Choosing moments to bound the energy of a nine-site piece of the triangular lattice in the Hubbard model

The sites, with one orbital each, lie on a triangular grid:

   1       2
 3   4   5   6
       7
     8   9

The 12 nearest-neighbour bonds are 3–4–5–6, 7–8–9, 1–3, 1–4, 2–5, 2–6, 4–7, 5–7 and 7–9. The Hamiltonian is H = −t Σ hᵢⱼ + U Σ nᵢ↑nᵢ↓, where hᵢⱼ = Σσ (c†ᵢσ cⱼσ + h.c.) hops along a bond. Here t = −1 and U = 2, so energies are in units of |t|.

E₀ is the lowest energy of this finite lattice model with six electrons. Which of nine families of constraints raise a lower bound on it most cheaply?

Bounds are rounded outwards (lower ones down, upper ones up). Unless stated otherwise, gaps and percentages come from the printed numbers.

The one-electron levels are −1.732 (twice), −1 (three times), 0, 1.732 (twice) and 3, so six free electrons leave an open shell, with two in the three orbitals at −1, at a total of −8.93. With the interaction, the best determinant found, with Sᶻ = 1, gives E₀ ≤ −7.3000, and a Lanczos vector of spin 0 over 7056 determinants gives E₀ ≤ −7.4520. Their difference, 0.1520, serves as the correlation energy.

A ground state makes the matrix ⟨A†B⟩ positive semidefinite for A, B in any list of operators, and has ⟨A†(Σnᵢ − 6)⟩ = 0, so the least ⟨H⟩ under these conditions is a lower bound. The first list has 1, cᵢσ, nᵢ, nᵢ↑nᵢ↓, cᵢ↑cᵢ↓, the spins Sᵢ and their adjoints. Averaging over spin rotations and the 48 permutations of the sites that preserve H leaves 36 unknown moments, and the bound is −8.8990. No state has the optimal moments found. They make site 4 empty, single and double with probabilities p₀ = 0.000, p₁ = 1.000 and p₂ = 0.000, for which Cauchy–Schwarz limits √(⟨h₁₄⟩² + ⟨h₃₄⟩² + ⟨h₄₅⟩² + ⟨h₄₇⟩²) to √(8p₁)(√p₀ + √p₂) = 0.00, yet they have √(0.817² + 0.817² + 1.000² + 1.000²) = 1.83.

At site 4 the equations of motion are
  [c₄↑, H] = c₁↑ + c₃↑ + c₅↑ + c₇↑ + 2n₄↓c₄↑,
  [n₄↓c₄↑, H] = 2n₄↓c₄↑ + (n₄↓c₁↑ − S⁻₄c₁↓ + c†₁↓c₄↑c₄↓) + (n₄↓c₃↑ − S⁻₄c₃↓ + c†₃↓c₄↑c₄↓) + (n₄↓c₅↑ − S⁻₄c₅↓ + c†₅↓c₄↑c₄↓) + (n₄↓c₇↑ − S⁻₄c₇↓ + c†₇↓c₄↑c₄↓).
They suggest some of these nine candidates, each taken together with adjoints, spin-rotated images and i ↔ j:
- Hubbard operators: nᵢ↓cᵢ↑ on the 9 sites
- bond hops: c†ᵢσ cⱼσ′ on the 12 bonds
- spin-dressed electrons: Sᶻᵢcⱼ↑ + S⁻ᵢcⱼ↓ on the 12 bonds
- charge-dressed electrons: nᵢcⱼ↑ on the 12 bonds
- electron triples: cᵢ↑cᵢ↓cⱼ↑ on the 12 bonds
- spin twists: Sᵢ×Sⱼ on the 12 bonds
- distant spin dressings: Sᶻᵢcₖ↑ + S⁻ᵢcₖ↓ on the 12 pairs i, k two bonds apart
- distant hops: c†ᵢσ cₖσ′ on the 12 pairs i, k two bonds apart
- four-site density matrices: ρ ⪰ 0 on the 24 connected sets of four

Each round tries every candidate left. The table gives the share of the remaining gap that it closes, and in brackets the moments that it adds. Of those that close at least 2% and a third of the round's largest share, the best per added moment is kept. A row ends when its family is kept. We stop after six rounds. Figures for sets whose bounds aren't printed use unrounded values.

candidate | round 1 | round 2 | round 3 | round 4 | round 5 | round 6
Hubbard operators | 61% (12)
bond hops | 74% (51) | 39% (47) | 6% (38) | 3% (31) | 6% (25) | 4% (9)
spin-dressed electrons | 0% (43) | 68% (45)
charge-dressed electrons | 38% (42) | 27% (44) | 29% (61) | 36% (75)
electron triples | 0% (40) | 0% (34) | 0.2% (30) | <0.1% (30) | 1% (26) | 0.2% (4)
spin twists | 0% (5) | 0% (5) | 0% (5) | 0% (5) | 0% (5) | 0% (0)
distant spin dressings | 0% (32) | 9% (39) | 30% (58)
distant hops | 5% (37) | 0% (35) | 0.1% (30) | <0.1% (24) | 0% (20) | 0% (11)
four-site density matrices | 97% (1286) | 92% (1274) | 78% (1235) | 80% (1199) | 74% (1145)

round | added | moments | largest block | seconds for the kept set | E₀ ≥ | gap/correlation energy
1 | Hubbard operators | 48 | 8 | 0.04 | −8.0184 | 373%
2 | spin-dressed electrons | 93 | 17 | 0.05 | −7.6355 | 121%
3 | distant spin dressings | 151 | 23 | 0.1 | −7.5812 | 85%
4 | charge-dressed electrons | 226 | 32 | 0.2 | −7.5348 | 54%
5 | four-site density matrices | 1371 | 32 | 4.2 | −7.4738 | 14%
6 | bond hops | 1380 | 32 | 4.3 | −7.4729 | 14%

The spin-dressed electrons work together with the Hubbard operators: they raise the bound by under 0.001 in round 1, but by 0.3829 in round 2. Once the Hubbard operators are in, the gain from bond hops falls from 1.073 to 0.221. Leaving one family out of the final set multiplies its gap by 1.61 (Hubbard operators), 1.73 (spin-dressed electrons), 1.62 (distant spin dressings), 1.18 (charge-dressed electrons), 3.7 (four-site density matrices) and 1.04 (bond hops).

Here are some uncertified moments of the optima found, beside the symmetry-averaged trial state's. Spin correlations are left out where the energy needn't fix them yet.

moment | round 1 | round 2 | round 6 | trial state
⟨n₁⟩ | 0.623 | 0.622 | 0.625 | 0.627
⟨n₄⟩ | 0.755 | 0.756 | 0.751 | 0.747
⟨n₁↑n₁↓⟩ | 0.003 | 0.003 | 0.006 | 0.006
⟨n₄↑n₄↓⟩ | 0.022 | 0.067 | 0.072 | 0.071
⟨h₁₃⟩ | −0.731 | −0.710 | −0.733 | −0.747
⟨h₁₄⟩ | −0.623 | −0.629 | −0.610 | −0.603
⟨h₄₅⟩ | −0.750 | −0.724 | −0.704 | −0.696
⟨S₁·S₃⟩ | – | 0.051 | 0.058 | 0.059
⟨S₁·S₄⟩ | – | 0.021 | 0.028 | 0.030
⟨S₄·S₅⟩ | – | −0.114 | −0.071 | −0.071

The mean occupations per one-electron orbital, each rounded on its own, are:

level | round 1 | round 2 | round 6 | trial state
−1.732 | 1.510 | 1.503 | 1.458 | 1.440
−1.000 | 0.988 | 0.977 | 0.991 | 1.000
0.000 | 0.006 | 0.034 | 0.085 | 0.097
1.732 | 0.004 | 0.010 | 0.009 | 0.008
3.000 | 0.001 | 0.010 | 0.006 | 0.006

With the multipliers checked in interval arithmetic, the families kept give −7.4729 ≤ E₀ ≤ −7.4520. For other values of U, here is the bracket with the first list and Hubbard operators, and the share of it that one more family closes.

U | −8 | −2 | 1 | 4 | 8 | 16
E₀ ≤ | −26.834 | −12.382 | −8.023 | −7.102 | −6.807 | −6.617
E₀ ≥ | −27.736 | −12.890 | −8.240 | −7.984 | −7.966 | −7.953
bond hops | 16% | 33% | 30% | 46% | 46% | 45%
spin-dressed electrons | 31% | 51% | 68% | 72% | 76% | 78%
charge-dressed electrons | 61% | 58% | 39% | 44% | 55% | 59%
electron triples | 0% | 0% | 0% | 0% | 0% | 0%
spin twists | 0% | 0% | 0% | 0% | 0% | 0%
distant spin dressings | 1% | 0.3% | 19% | 12% | 9% | 7%
distant hops | 0% | 0% | 0% | 0% | 0% | 0%
four-site density matrices | 84% | 80% | 83% | 95% | 95% | 93%